The one-dimensional exponential model of [Li–H–He]³⁺

Three electrons on a continuous line repel by w(r) = exp(−r/3), in atomic units. Fixed nuclei of charges 3, 1 and 2 at x = −2.5, 0 and 2.5 attract each with v(x) = −3 exp(−|x + 2.5|/3) − exp(−|x|/3) − 2 exp(−|x − 2.5|/3). E is the lowest doublet, and E′ the second doublet. Nuclear repulsion is not included.

Bounds, including those on v and orbital energies, are rounded outwards (lower ones down, upper ones up). Gaps come from the printed numbers.

Cutting the line at ±9 with Neumann conditions can only lower E, and v ≥ −0.437 outside. With one, two or three electrons out there, their repulsion dropped and the rest bounded as below, the energy is at least −5.722 − 0.437 = −6.159, −3.191 − 2 × 0.437 = −4.065 or −3 × 0.437 = −1.311. So a lower bound for |x| < 9 holds on the whole line, up to −6.159.

At the nuclei, v(−2.5) = −3 − exp(−5/6) − 2 exp(−5/3) = −3.812, v(0) = −3 exp(−5/6) − 1 − 2 exp(−5/6) = −3.173 and v(2.5) = −3 exp(−5/3) − exp(−5/6) − 2 = −3.001. Inside the cuts, orbitals 1 to 4 have energies of at least −3.191, −2.776, −2.421, −1.985. Dropping w gives E ≥ −2 × 3.191 − 2.776 = −9.158.

A preliminary trial state gives E ≤ −7.71. Bazley's inequality w ≥ P[P(w + c)⁻¹P]⁻¹P − c holds for any projection P and shift c > 0. If P keeps the orbital products with energy under the cutoff −7.71 + 3c, all others stay at or above −7.71, and a finite matrix gives the bound. Projected singly, the pairs in the orbitals (1,1,2), even or odd under exchange, would trade means for harmonic means:
pair | number | ⟨w⟩ | 1/⟨1/(w + 0.15)⟩ − 0.15
(1,1) even | 1 | 0.718 | 0.672
(1,2) odd | 1.5 | 0.496 − 0.077 ≈ 0.419 | 0.377
(1,2) even | 0.5 | 0.496 + 0.077 ≈ 0.573 | 0.485
First order is about −9.158 + 0.718 + 1.5 × 0.419 + 0.5 × 0.573 ≈ −7.525. The cutoff −7.26 keeps 19 doublets and gives −7.719. The best trial state's main configurations in the first eight orbitals have these uncertified weights.
orbitals | energy | in that matrix's lowest state | in the best trial state
(1,1,2) | −2 × 3.191 − 2.776 = −9.158 | 0.6833 | 0.6807
(1,1,3) | −2 × 3.191 − 2.421 = −8.803 | 0.2551 | 0.2558
(1,1,4) | −2 × 3.191 − 1.985 = −8.367 | 0.0285 | 0.0286
(1,2,3) | −3.191 − 2.776 − 2.421 = −8.388 | 0.0197 | 0.0188
(1,2,4) | −3.191 − 2.776 − 1.985 = −7.952 | 0.0040 | 0.0043
(2,2,3) | −2 × 2.776 − 2.421 = −7.973 | 0.0023 | 0.0029
(1,3,4) | −3.191 − 2.421 − 1.985 = −7.597 | 0.0015 | 0.0018
all others | – | 0.0056 | 0.0071

Rayleigh–Ritz with walls at ±9 gives upper bounds, and gaps are relative to w's effect, 1.45.
c | cutoff | Neumann states | lower | upper | gap | time
0.15 | −7.26 | 19 | −7.719 | −7.707 | 0.83% | 30 ms
0.5 | −6.21 | 64 | −7.7135 | −7.7110 | 0.17% | 40 ms
1 | −4.71 | 202 | −7.71234 | −7.71148 | 0.059% | 60 ms
2 | −1.71 | 838 | −7.71188 | −7.71164 | 0.017% | 0.33 s
So −7.71188 ≤ E ≤ −7.71164. Removing electrons in turn (the least spin is lowest, by Lieb–Mattis) leaves [Li–H–He]⁴⁺ in [−5.72109, −5.72107], costing 1.99055 to 1.99081, then [Li–H–He]⁵⁺ in [−3.19034, −3.19033], costing 2.53073 to 2.53076.

The same method encloses the other state.
state | bound without w (inside the cuts) | main orbitals and weight | lower | upper | minus E
second doublet | −8.803 | (1,2,2), 72% | −7.39212 | −7.39199 | [0.31952, 0.31989]

Moving the three nuclei gives:
spacings | nuclear repulsion | that plus E | E′ − E
1.5, 1.5 | 5w(1.5) + 6w(3) = 5.2399 | [−3.87231, −3.87199] | [0.43762, 0.43822]
2, 2 | 5w(2) + 6w(4) = 4.1487 | [−4.20461, −4.20435] | [0.34097, 0.34158]
2.5, 2.5 | 5w(2.5) + 6w(5) = 3.306245 | [−4.40564, −4.40539] | [0.31952, 0.31989]
3, 3 | 5w(3) + 6w(6) = 2.6514 | [−4.54249, −4.54206] | [0.33216, 0.33286]
4, 4 | 5w(4) + 6w(8) = 1.7349 | [−4.7327, −4.7316] | [0.35603, 0.35812]
The total falls at each step outwards.